Testing a bound from the variance for a quartic single well

(a) A particle on the line has H = −d²/dx² + V with V = x⁴ + x/4 (ħ²/2m = 1). E₀ is its lowest energy. The state ψ = φ = e^(−3x²/4) has mean energy η and variance σ². Let C = η − σ. Prove or refute the claim E₀ ≥ C.
(b) A particle on the line has H = −d²/dx² + V with V = 4x⁴ + x/4 (ħ²/2m = 1). The state ψ = φ = e^(−5x²/4) has mean energy η and variance σ². The rest is as in (a).
(c) A particle on the line has H = −d²/dx² + V with V = 9x⁴ + x/4 (ħ²/2m = 1). The state ψ = φ = e^(−3x²/2) has mean energy η and variance σ². The rest is as in (a).

Bounds are rounded outwards (lower ones down, upper ones up), energy variances are rounded up, and in the proof C is rounded towards E₀. Gaps and percentages come from the rounded numbers as printed.

(a) For ψ = φ = e^(−3x²/4), (H − 1)ψ = (x⁴ − 9x²/4 + x/4 + 1/2)φ. Averaging over the normalized φ², x is Gaussian with mean 0 and variance 1/3, so ⟨x⟩ = 0, ⟨x²⟩ = 1/3, ⟨x³⟩ = 0, ⟨x⁴⟩ = 1/3, ⟨x⁵⟩ = 0, ⟨x⁶⟩ = 5/9 and ⟨x⁸⟩ = 35/27. Then
  (ψ, (H − 1)ψ) = ⟨x⁴ − 9x²/4 + x/4 + 1/2⟩ = 1/3 − 3/4 + 1/2 = 1/12
  ‖(H − 1)ψ‖² = ⟨x⁸ − 9x⁶/2 + x⁵/2 + 97x⁴/16 − 9x³/8 − 35x²/16 + x/4 + 1/4⟩ = 35/27 − 5/2 + 97/48 − 35/48 + 1/4 = 73/216
so η = 1 + 1/12 = 13/12 and σ² = 73/216 − (1/12)² = 143/432. So C = 13/12 − √(143/432) = 13/12 − √429/36 < 0.508. Some point of the spectrum lies within σ of η, but it need not be the lowest.

For real W(x), integrating ‖ψ′ + Wψ‖² by parts gives H = A†A + U, with A = d/dx + W and U = V + W′ − W². As A†A ≥ 0, E₀ ≥ inf U, and a number lies under U if the difference can be written with no negative term. With W = ax, U = x⁴ − a²x² + x/4 + a, and inf U is largest near a = 0.944. For W = x,
  W′ = 1 and W² = x²
  U = x⁴ − x² + x/4 + 1
  U − 9/16 = x⁴ − x² + x/4 + 7/16 = (x² − 7/12)² + (1/6)(x + 3/4)² + 1/288 ≥ 0
so E₀ ≥ 9/16 > 0.562. That exceeds C, so the claim is true here. From above, E₀ ≤ η.

So 0.562 ≤ E₀ ≤ 1.084, a gap of 46% of the zero-point energy (1.13). Numerically (uncertified) E₀ ≈ 1.0521. On the same scale the lower bound misses it by 43%, and the upper by 2.8%. C ≈ 0.5080 lies below the numerical E₀ by 48% of that scale. The next level is near 3.80, against η ≈ 1.08.

(b) For ψ = φ = e^(−5x²/4), (H − 2)ψ = (4x⁴ − 25x²/4 + x/4 + 1/2)φ. Averaging over the normalized φ², x is Gaussian with mean 0 and variance 1/5, so ⟨x⟩ = 0, ⟨x²⟩ = 1/5, ⟨x³⟩ = 0, ⟨x⁴⟩ = 3/25, ⟨x⁵⟩ = 0, ⟨x⁶⟩ = 3/25 and ⟨x⁸⟩ = 21/125. Then
  (ψ, (H − 2)ψ) = ⟨4x⁴ − 25x²/4 + x/4 + 1/2⟩ = 12/25 − 5/4 + 1/2 = −27/100
  ‖(H − 2)ψ‖² = ⟨16x⁸ − 50x⁶ + 2x⁵ + 689x⁴/16 − 25x³/8 − 99x²/16 + x/4 + 1/4⟩ = 336/125 − 6 + 2067/400 − 99/80 + 1/4 = 217/250
so η = 2 − 27/100 = 173/100 and σ² = 217/250 − (27/100)² < 0.796. Exactly, σ² = 7951/10000, so C = 173/100 − √(7951/10000) < 0.84.

With W = ax, U = 4x⁴ − a²x² + x/4 + a, and inf U is largest near a = 1.54. For W = 3x/2,
  W′ = 3/2 and W² = 9x²/4
  U = 4x⁴ − 9x²/4 + x/4 + 3/2
  U − 1 = 4x⁴ − 9x²/4 + x/4 + 1/2 = 4(x² − 1/3)² + (5/12)(x + 3/10)² + 13/720 ≥ 0
so E₀ ≥ 1. That exceeds C, so the claim is true here. From above, E₀ ≤ η.

So 1.00 ≤ E₀ ≤ 1.73, a gap of 42% of the zero-point energy (1.73). Numerically (uncertified) E₀ ≈ 1.680. On the same scale the lower bound misses it by 39%, and the upper by 2.9%. C ≈ 0.838 lies below the numerical E₀ by 49% of that scale. The next level is near 6.03, against η ≈ 1.73.

(c) For ψ = φ = e^(−3x²/2), (H − 2)ψ = (9x⁴ − 9x² + x/4 + 1)φ. Averaging over the normalized φ², x is Gaussian with mean 0 and variance 1/6, so ⟨x⟩ = 0, ⟨x²⟩ = 1/6, ⟨x³⟩ = 0, ⟨x⁴⟩ = 1/12, ⟨x⁵⟩ = 0, ⟨x⁶⟩ = 5/72 and ⟨x⁸⟩ = 35/432. Then
  (ψ, (H − 2)ψ) = ⟨9x⁴ − 9x² + x/4 + 1⟩ = 3/4 − 3/2 + 1 = 1/4
  ‖(H − 2)ψ‖² = ⟨81x⁸ − 162x⁶ + 9x⁵/2 + 99x⁴ − 9x³/2 − 287x²/16 + x/2 + 1⟩ = 105/16 − 45/4 + 33/4 − 287/96 + 1 = 151/96
so η = 2 + 1/4 = 9/4 and σ² = 151/96 − (1/4)² = 145/96. So C = 9/4 − √(145/96) = 9/4 − √870/24 < 1.03.

With W = ax, U = 9x⁴ − a²x² + x/4 + a, and inf U is largest near a = 2.04. For W = 2x,
  W′ = 2 and W² = 4x²
  U = 9x⁴ − 4x² + x/4 + 2
  U − 7/5 = 9x⁴ − 4x² + x/4 + 3/5 = 9(x² − 1/4)² + (1/2)(x + 1/4)² + 1/160 ≥ 0
so E₀ ≥ 7/5 = 1.4. That exceeds C, so the claim is true here. From above, E₀ ≤ η.

So 1.40 ≤ E₀ ≤ 2.25, a gap of 38% of the zero-point energy (2.24). Numerically (uncertified) E₀ ≈ 2.204. On the same scale the lower bound misses it by 36%, and the upper by 2.1%. C ≈ 1.021 lies below the numerical E₀ by 53% of that scale. The next level is near 7.90, against η ≈ 2.25.